Temple's inequality for a quadratic-plus-quartic potential in three dimensions

(a) A particle in three dimensions has H = −∇² + V with V = 4r⁴ + 9r² (ħ²/2m = 1). E₀ is its lowest energy. Enclose E₀ from the mean and variance of H in simple states, with a proved bound on the next level.
(b) As in (a), with V = 9r⁴ + 9r².

Bounds are rounded outwards (lower ones down, upper ones up), and energy variances are rounded up. Gaps and percentages come from the rounded numbers as printed.

(a) The ground state has no node, so work among radial states. Here ∇²ψ = ψ″ + 2ψ′/r, with weight r².

Let E₁ be the next level in this sector. The harmonic potential V₀ = 16r² has levels eₙ = 4(4n + 3). Since
  V − V₀ + 25/8 = 4r⁴ − 7r² + 25/8 = 4(r² − 7/8)² + 1/16 ≥ 0
min–max gives E₁ ≥ 28 − 25/8 = 199/8.

If E₁ ≥ ρ, then (H − E₀)(H − ρ) ≥ 0, so a state of mean energy η < ρ and variance σ² gives Temple's bounds η − σ²/(ρ − η) ≤ E₀ ≤ η. Take ρ = 199/8.

For ψ = φ = e^(−15r²/8), (H − 45/4)ψ = (4r⁴ − 81r²/16)φ. Averaging over the normalized φ², ⟨rⁿ⁺²⟩/⟨rⁿ⟩ = 2(n + 3)/15, so ⟨r²⟩ = 2/5, ⟨r⁴⟩ = 4/15, ⟨r⁶⟩ = 56/225 and ⟨r⁸⟩ = 112/375. Then
  (ψ, (H − 45/4)ψ) = ⟨4r⁴ − 81r²/16⟩ = 16/15 − 81/40 = −23/24
  ‖(H − 45/4)ψ‖² = ⟨16r⁸ − 81r⁶/2 + 6561r⁴/256⟩ = 1792/375 − 252/25 + 2187/320 = 36793/24000
so η = 45/4 − 23/24 = 247/24 and σ² = 36793/24000 − (23/24)² < 0.615. Thus E₀ ≥ 247/24 − 0.615/(199/8 − 247/24) > 10.249.

So 10.249 ≤ E₀ ≤ 10.292, a gap of 0.42% of the zero-point energy. Numerically (uncertified) E₀ ≈ 10.2745. On the same scale the lower bound misses it by 0.25%, and the upper by 0.17%. By Eckart's inequality this state has a squared overlap of at least (ρ − η)/(ρ − E₀) ≥ (175/12)/(199/8 − 10.249) ≥ 0.997 with the true one.

(b) The harmonic potential V₀ = 25r² has levels eₙ = 5(4n + 3). Since
  V − V₀ + 64/9 = 9r⁴ − 16r² + 64/9 = 9(r² − 8/9)² ≥ 0
min–max gives E₁ ≥ 35 − 64/9 = 251/9.

Take ρ = 251/9.

For ψ = φ = e^(−9r²/4), (H − 27/2)ψ = (9r⁴ − 45r²/4)φ. Averaging over the normalized φ², ⟨rⁿ⁺²⟩/⟨rⁿ⟩ = (n + 3)/9, so ⟨r²⟩ = 1/3, ⟨r⁴⟩ = 5/27, ⟨r⁶⟩ = 35/243 and ⟨r⁸⟩ = 35/243. Then
  (ψ, (H − 27/2)ψ) = ⟨9r⁴ − 45r²/4⟩ = 5/3 − 15/4 = −25/12
  ‖(H − 27/2)ψ‖² = ⟨81r⁸ − 405r⁶/2 + 2025r⁴/16⟩ = 35/3 − 175/6 + 375/16 = 95/16
so η = 27/2 − 25/12 = 137/12 and σ² = 95/16 − (25/12)² = 115/72. Thus E₀ ≥ 137/12 − (115/72)/(251/9 − 137/12) = 80551/7116 > 11.319.

So 11.319 ≤ E₀ ≤ 11.417, a gap of 0.86% of the zero-point energy. Numerically (uncertified) E₀ ≈ 11.3730. On the same scale the lower bound misses it by 0.47%, and the upper by 0.39%. By Eckart's inequality this state has a squared overlap of at least (ρ − η)/(ρ − E₀) ≥ (593/36)/(251/9 − 11.319) ≥ 0.9941 with the true one.